Is there a gap in a qubit chain with the moves 001 ↔ 100 and 101 ↔ 111?

Each site of an infinite chain has the states |0⟩, |1⟩, and H = Σhᵢ, where hᵢ acts on 3 consecutive sites as P₁ + P₂ + 2P₃, with orthogonal projectors on
P₁: 3|001⟩ − 2|100⟩
P₂: 2|101⟩ − |111⟩
P₃: the span of |010⟩, |011⟩
Bound Δ, the infimum of the positive spectrum over all finite defects and domain walls between zero-energy states.

All bounds are rounded outwards (lower ones down, upper ones up). The percentage width comes from the printed bounds, as does the percentage after “at least”, which is rounded down.

Up to period 3, the repeating pattern on which no term acts is 0.

Upper bounds. H maps a finite defect in such patterns only to other shapes and positions of it, and any positive level among these is at least Δ (z is the Bloch phase per step, tried at ±1). A search of hundreds of defects for low levels gave this example:
- …000 1 000… only hops, in steps of 2. On it 13H = 39 − 6z − 6z⁻¹. At z = 1 this is 27/13.

On 4 sites, h₁+h₂ splits the strings on which it acts into connected classes:
0001 0100: [[9,−6], [−6,30]]/13, characteristic polynomial 13x² − 39x + 18, eigenvalues (39 − 3√65)/26, (39 + 3√65)/26
0010 1000: [[35,−6], [−6,4]]/13, characteristic polynomial 13x² − 39x + 8, eigenvalues (39 − √1105)/26, (39 + √1105)/26
0011 1001 1100: [[35,−6,0], [−6,13,−6], [0,−6,4]]/13, characteristic polynomial 169x³ − 676x² + 575x − 32, eigenvalues 0.0598, 1.12, 2.82
0101 0111: [[14,−2], [−2,11]]/5, eigenvalues 2, 3
0110: 2
1010 1110: [[14,−2], [−2,1]]/5, characteristic polynomial 5x² − 15x + 2, eigenvalues (15 − √185)/10, (15 + √185)/10
1011 1101 1111: [[14,0,−2], [0,4,−2], [−2,−2,2]]/5, characteristic polynomial 25x³ − 100x² + 84x − 8, eigenvalues 0.109, 1.02, 2.87

On 5 sites, h₁+h₂+h₃ has these lowest classes:
00001 00100 10000: [[9,−6,0], [−6,39,−6], [0,−6,4]]/13, characteristic polynomial 169x³ − 676x² + 471x − 72, eigenvalues 0.216, 0.623, 3.16
00010 01000: [[35,−6], [−6,30]]/13, eigenvalues 2, 3
00011 01001 01100: [[35,−6,0], [−6,39,−6], [0,−6,30]]/13, eigenvalues 2, 33/13, 45/13
00101 00111 10001 10011 10100 11001 11100: [[227,−26,−30,0,0,0,0], [−26,188,0,−30,0,0,0], [−30,0,65,0,−30,0,0], [0,−30,0,195,0,−30,0], [0,0,−30,0,202,0,−26], [0,0,0,−30,0,65,−30], [0,0,0,0,−26,−30,33]]/65, eigenvalues 0.166, 0.827, 1.17, 2.45, …
00110 10010 11000: [[35,−6,0], [−6,39,−6], [0,−6,4]]/13, characteristic polynomial 169x³ − 1014x² + 1589x − 312, eigenvalues 0.228, 2.39, 3.38
10101 10111 11011 11101 11111: [[18,−2,0,−2,0], [−2,15,0,0,−2], [0,0,14,0,−2], [−2,0,0,5,−2], [0,−2,−2,−2,3]]/5, characteristic polynomial 125x⁵ − 1375x⁴ + 5515x³ − 9637x² + 6648x − 1124, eigenvalues 0.244, 1.16, 2.81, 2.92, …
10110 11010 11110: [[14,0,−2], [0,14,−2], [−2,−2,2]]/5, characteristic polynomial (5x − 14)(5x² − 16x + 4), eigenvalues (8 − 2√11)/5, 14/5, (8 + 2√11)/5

A short certificate, checked exactly, is M = 0.13{h₁,h₂} + 0.5{h₂,h₃} + 0.37{h₃,h₄} + 0.3{h₁,h₃} + 0.7{h₂,h₄} + {h₁,h₄} + ΣᵢΣ_P aᵢ(P) g(P) Pᵢ ≥ 0, where h = Σg(P) P:
projector | g | a₁, a₂, a₃, a₄ | g − Σa
P₁ | 1 | 0.06, 0.53, −0.48, 0.17 | 0.72
P₂ | 1 | 1.48, −0.15, −0.58, −0.47 | 0.72
P₃ | 2 | −0.03, 0.96, 0.57, −0.22 | 0.72
The anticommutators have total weight 1 at each distance up to 3, as in H², and farther terms commute and have products ≥ 0. So the translates of M add up to at most H² − 0.72H, and Δ ≥ 0.72.

Lower bounds. Let εₘ be the least nonzero level of m consecutive terms with open ends. Terms more than 2 apart commute, so their products are ≥ 0, and ‖h‖ ≤ 2. Squaring the block and adding its translates, as Knabe did, then gives Δ ≥ (mεₘ − 2² × 2)/(m − 2), which no length below makes positive. More flexibly, a semidefinite program makes Σᵢⱼhᵢhⱼ/(m − |i − j|) − γΣhᵢ/m + Y⊗1 − 1⊗Y ≥ 0 on the block, where Y acts on the excited states of m − 1 terms, within each class of strings that they connect. Over all translates Y cancels and only distant products are missing, so H² ≥ γH and Δ ≥ γ.
m | largest matrix | εₘ ≥ | in the class of | unknowns in Y | γ | seconds
3 | 7 | 0.1659 | 00101 | 25 | 0.592 | 0.04
4 | 13 | 0.2283 | 000010 | 79 | 0.868 | 0.06
5 | 25 | 0.2281 | 0000001 | 258 | 1.13 | 0.1
6 | 46 | 0.2285 | 00000010 | 907 | 1.40 | 0.3
7 | 84 | 0.2285 | 000000001 | 3269 | 1.66 | 9.7
8 | 157 | 0.2285 | 0000000010 | – | not run | 0.2
9 | 317 | 0.2285 | 00000000001 | – | not run | 0.2

What mattered at m = 6. Each version of that inequality is limited by a worst block state (uncertified), whose products at distance 0, 1, … add up to about the best γ, in units of its energy. With Y = 0 it has 70, 27, 2, 1, <1, ≈0% of its energy on successive terms, whereas Y forces equal shares.
version | % of its energy in the leading parts of h | products by distance | γ
Y = 0 | P₁: 72, P₃: 28 | 1.281, −1.111, −0.186, ≈0, ≈0, ≈0 | none
no products beyond distance 2 | P₂: 61, P₃: 39 | 1.393, −0.899, 0.147 | 0.641
full | P₂: 61, P₃: 39 | 1.391, −0.919, 0.184, 0.281, 0.281, 0.184 | 1.40

So 1.66 ≤ Δ ≤ 27/13, a width of 20% of the upper bound. The level ε₉ ≤ 0.2286, with 72, 25, 2, 1, <1, ≈0, ≈0, ≈0, ≈0% of its energy on successive terms, lies at least 86% below Δ: the ends put it inside the bulk gap.